Cutting a C₂₁H₁₅ radical with four hexagons into fragments: lower bounds in the extended Hubbard model

The molecule is C₂₁H₁₅, with the SMILES [CH2]c1ccc2ccc3c4ccccc4c(C=C)cc3c2c1. Its 21 carbons, numbered in that order, have one π orbital each, and the 24 bonds are 1–2–…–17, 18–19–20–21, 2–21, 5–20, 8–19, 9–14 and 15–18. The Hamiltonian is H = −t Σ hᵢⱼ + U Σ nᵢ↑nᵢ↓ + V Σ (nᵢ − 1)(nⱼ − 1), where hᵢⱼ = Σσ (c†ᵢσ cⱼσ + h.c.) hops along a bond. Here t = 1, U = 6 and V = 1.5 on the bonds, so energies are in units of t.

We bound E₀, the lowest energy of this finite lattice model with 21 π electrons, using interacting pieces of at most six atoms.

Bounds are rounded outwards (lower ones down, upper ones up, after a tiny safety margin that can shift even round values). Gaps and percentages come from the printed numbers.

From above, the best determinant found gives −9.813 and a matrix-product state of bond dimension 300 gives E₀ ≤ −11.977, with a hopping energy of −20.9. For a lower bound, put xᵢ = nᵢ − 1 and qᵢ = xᵢ²/2. Since Σxᵢ = 0, the on-site terms equal 6Σqᵢ. If H is cut into pieces, E₀ is at least the sum of their lowest eigenvalues, each taken over all electron numbers N and spins S (Anderson's bound).

Start with the bonds. Each term is shared equally among those of the 24 pieces that contain it. Like pieces share a row.

piece | how many | N, S | energy ≥
−h₁₂ + 6q₁ + 2q₂ + (3/2)x₁x₂ | 1 | 2, 0 | −1.10850
−h₂₃ + 2q₂ + 3q₃ + (3/2)x₂x₃ | 11 | 2, 0 | −1.56156
−h₃₄ + 3(q₃ + q₄) + (3/2)x₃x₄ | 5 | 2, 0 | −1.38601
−h₅,₂₀ + 2(q₅ + q₂₀) + (3/2)x₅x₂₀ | 6 | 2, 0 | −1.76557
−h₁₆,₁₇ + 3q₁₆ + 6q₁₇ + (3/2)x₁₆x₁₇ | 1 | 2, 0 | −1.00001

So E₀ ≥ −1.10850 − 11×1.56156 − 5×1.38601 − 6×1.76557 − 1.00001 = −36.80914. The pieces' ground states disagree: ⟨q₁₆⟩ is 0.100 in {16, 17} but 0.189 in {15, 16} (the trial state has 0.083). Moving a little of a term to the piece where it contributes the higher energy raises the sum.

The next table tunes the shares, then adds a free-electron piece that spans the whole graph (its minimum is −Σ|one-electron levels|), and then lets overlapping pieces trade terms Sᵢ·Sⱼ, xᵢxⱼ and longer hops that cancel in the sum. A piece that lies inside a larger one is dropped. A linking piece is a bond that those rings miss, with its neighbours if that makes at most six.

pieces | how many | atoms in each | equal | tuned | free piece | trades | gap/hopping energy | seconds
bonds | 24 | 2 | −36.81 | −36.37 | −24.94 | −24.94 | 62% | 5.9
stars (an atom and its neighbours) | 19 | 3–4 | −19.19 | −15.03 | −15.03 | −14.99 | 14% | 7.8
connected triples | 35 | 3 | −22.10 | −18.44 | −18.02 | −17.98 | 29% | 21
hexagons with linking pieces | 6 | 4–6 | −17.48 | −16.31 | −15.97 | −15.83 | 18% | 17
connected sets of four | 59 | 4 | −21.46 | −14.75 | −14.75 | −14.30 | 11% | 140
bonds with all their neighbours | 22 | 4–6 | −18.52 | −14.15 | −14.15 | −13.73 | 8.4% | 110

For the bonds with all their neighbours, the three steps remove 67%, 0% and 6% of the equal shares' gap. The stars end above the hexagons with linking pieces, although the latter have up to six atoms.

Here is a whole certificate on the hexagons with linking pieces, with the shares from the column “free piece” rounded. A piece's slack is its mean in the trial state less its bound.

piece | copies | N, S | energy ≥ | slack
−h₁₂ − 0.7h₂₃ − 0.5h₂,₂₁ + 6q₁ + 6.4q₂ + 0.2q₃ + 0.1q₂₁ + 1.5x₁x₂ + 0.6x₂x₃ + 1.2x₂x₂₁ | 1 | 3, 1/2 or 5, 1/2 | −1.221 | 0.137
−0.3(h₂₃ + h₅,₂₀) − 0.5h₂,₂₁ − h₃₄ − 0.9h₄₅ − 0.7h₂₀,₂₁ − 0.4q₂ + 5.8q₃ + 6q₄ + 3.1q₅ + 2.9q₂₀ + 5.9q₂₁ + 0.9x₂x₃ + 0.3x₂x₂₁ + 1.5(x₃x₄ + x₄x₅ + x₂₀x₂₁) + x₅x₂₀ | 1 | 6, 0 | −2.187 | 0.506
−0.9h₅₆ − 0.5h₅,₂₀ − h₆₇ − 0.7h₇₈ − 0.4(h₈,₁₉ + h₁₉,₂₀) + 2.9q₅ + 6(q₆ + q₇) + 2.7q₈ + 3q₁₉ + 3.1q₂₀ + 1.5(x₅x₆ + x₆x₇ + x₇x₈ + x₁₉x₂₀) + 0.5x₅x₂₀ + 0.7x₈x₁₉ | 1 | 6, 0 | −2.304 | 0.728
−0.5h₈₉ − 0.3(h₈,₁₉ + h₉,₁₄ + h₁₄,₁₅) − 0.6h₁₅,₁₈ − 0.7h₁₈,₁₉ + 3.3(q₈ + q₉) + 1.5q₁₄ + 5.9q₁₈ + 3q₁₉ + 1.5(x₈x₉ + x₁₈x₁₉) + 0.8x₈x₁₉ + 0.7x₉x₁₄ − 0.2x₁₄x₁₅ + 0.6x₁₅x₁₈ | 1 | 6, 0 | −1.629 | 0.751
−0.8h₉,₁₀ − 0.5h₉,₁₄ − (h₁₀,₁₁ + h₁₁,₁₂ + h₁₂,₁₃) − 0.9h₁₃,₁₄ + 2.7q₉ + 6(q₁₀ + q₁₁ + q₁₂ + q₁₃) + 3.2q₁₄ + 1.5(x₉x₁₀ + x₁₀x₁₁ + x₁₁x₁₂ + x₁₂x₁₃ + x₁₃x₁₄) + 0.8x₉x₁₄ | 1 | 6, 0 | −3.078 | 0.389
−0.6h₁₄,₁₅ − (h₁₅,₁₆ + h₁₆,₁₇) − 0.4h₁₅,₁₈ + 1.3q₁₄ + 6(q₁₅ + q₁₆ + q₁₇) + 0.1q₁₈ + 1.7x₁₄x₁₅ + 1.5(x₁₅x₁₆ + x₁₆x₁₇) + 0.9x₁₅x₁₈ | 1 | 4, 0 or 6, 0 | −1.746 | 0.293
−0.1(h₄₅ + h₅₆ + h₁₃,₁₄ + h₁₄,₁₅) − 0.2(h₅,₂₀ + h₉,₁₀ + h₉,₁₄) − 0.3(h₇₈ + h₈,₁₉ + h₁₈,₁₉ + h₂₀,₂₁) − 0.5h₈₉ − 0.6h₁₉,₂₀ | 1 | free | −3.897 | 1.280

So E₀ ≥ −1.221 − 2.187 − 2.304 − 1.629 − 3.078 − 1.746 − 3.897 = −16.062. The slacks add up to 4.084, which is this certificate's gap up to rounding, and 31% of that lies in the free piece. The best entry in the table of all the cuts gives −13.73 ≤ E₀ ≤ −11.977.